An image state outside a metal in a pressing field

The image charge is 1, and its plane lies β = 1 behind the wall, so v = 0.25/(z + 1). In atomic units H = −½ d²/dz² + V on the continuum z > 0, with a hard wall at 0 and V = −v + 0.002z. Enclose E, the third level.

Bounds are rounded outwards (lower ones down, upper ones up), and coefficients so as to lower each tangent and raise the parabola. Gaps and percentages come from the printed numbers.

Near 0, v ≈ 0.25 − 0.25z, and far out v ≈ 0.25/z − 0.25/z². Since V ≥ −0.25/z, the Coulomb level with two nodes, n = 3, gives E ≥ −0.25²/(2·3²) = −1/288. V is convex in 1/z, so it lies above its tangent at z = 14, 0.05488 − 0.6098/z. Hence E ≥ 0.05488 − 0.6098²/(2·3²) ≥ 0.03422. V is concave in z², so it lies below the parabola 0.0076 + 0.00005292z² that touches at z = 23. Its frequency is ω = √0.00010584, so E ≤ 0.0076 + 5.5ω ≤ 0.06419.

Some values, each from the unrounded v:
z | z·v | V | tangent | parabola
0.6 | 0.0938 | −0.155 | −0.961 | 0.00762
2 | 0.167 | −0.0793 | −0.250 | 0.00781
5 | 0.208 | −0.0317 | −0.0671 | 0.00892
10 | 0.227 | −0.00273 | −0.00610 | 0.0129
20 | 0.238 | 0.0281 | 0.0244 | 0.0288
30 | 0.242 | 0.0519 | 0.0346 | 0.0552
50 | 0.245 | 0.0951 | 0.0427 | 0.140
100 | 0.248 | 0.198 | 0.0488 | 0.537

Temple's E ≥ ⟨H⟩ − variance/(ρ − ⟨H⟩) needs a floor ρ under all but three levels. The tangent at z = 18, with n = 4, gives 0.0713 − 0.8724²/(2·4²) ≥ 0.04751, which is below E. Counting nodes in a staircase below V gives ρ = 0.0707.

Lehmann's and Ritz's bounds from z (1 + αz)exp(−αz), with a geometric sequence of α chosen afresh in each row. The moments (uncertified) are Ritz's, and the variance is that of the mixture with the highest Temple bound. Gaps are relative to the last ⟨v⟩.
functions | first α | ratio | ⟨z⟩ | ⟨v⟩ | variance | lower | upper | gap/⟨v⟩ | seconds, given the α
3 | 0.17 | 1.2 | 27.0 | 0.0138 | 1.3e-4 | 0.047 | 0.058 | 0.65 | 0.03
4 | 0.2 | 1.2 | 23.9 | 0.0158 | 5.6e-5 | 0.0514 | 0.0550 | 0.21 | 0.02
5 | 0.2 | 1.3 | 22.7 | 0.0162 | 3.0e-5 | 0.0523 | 0.0541 | 0.11 | 0.03
7 | 0.2 | 1.2 | 21.0 | 0.0170 | 3.7e-6 | 0.05295 | 0.05313 | 0.011 | 0.04
10 | 0.1 | 1.2 | 20.9 | 0.0170 | 1.0e-6 | 0.053075 | 0.053107 | 0.0019 | 0.05
14 | 0.09 | 1.2 | 20.9 | 0.0170 | 5.8e-8 | 0.0531013 | 0.0531027 | 8.2e-5 | 0.04
19 | 0.1 | 1.2 | 20.9 | 0.0170 | 1.2e-9 | 0.053102410 | 0.053102472 | 3.6e-6 | 0.06

So 0.053102410 ≤ E ≤ 0.053102472. Half of the variance comes from z < 37 with three functions, and from z < 37 with 19. Relative to ⟨v⟩, the earlier lower bounds fall short of the best upper one by 333% (Coulomb) and 111% (tangent).

Varying β:
β | tangent | parabola | lower | upper
0.35 | 0.03352 | 0.0639 | 0.051068 | 0.051074
0.7 | 0.03391 | 0.06406 | 0.052293 | 0.052295
1 | 0.03422 | 0.06419 | 0.053102 | 0.053103
1.4 | 0.0346 | 0.06435 | 0.053978 | 0.053980
2.8 | 0.0359 | 0.06491 | 0.056114 | 0.056116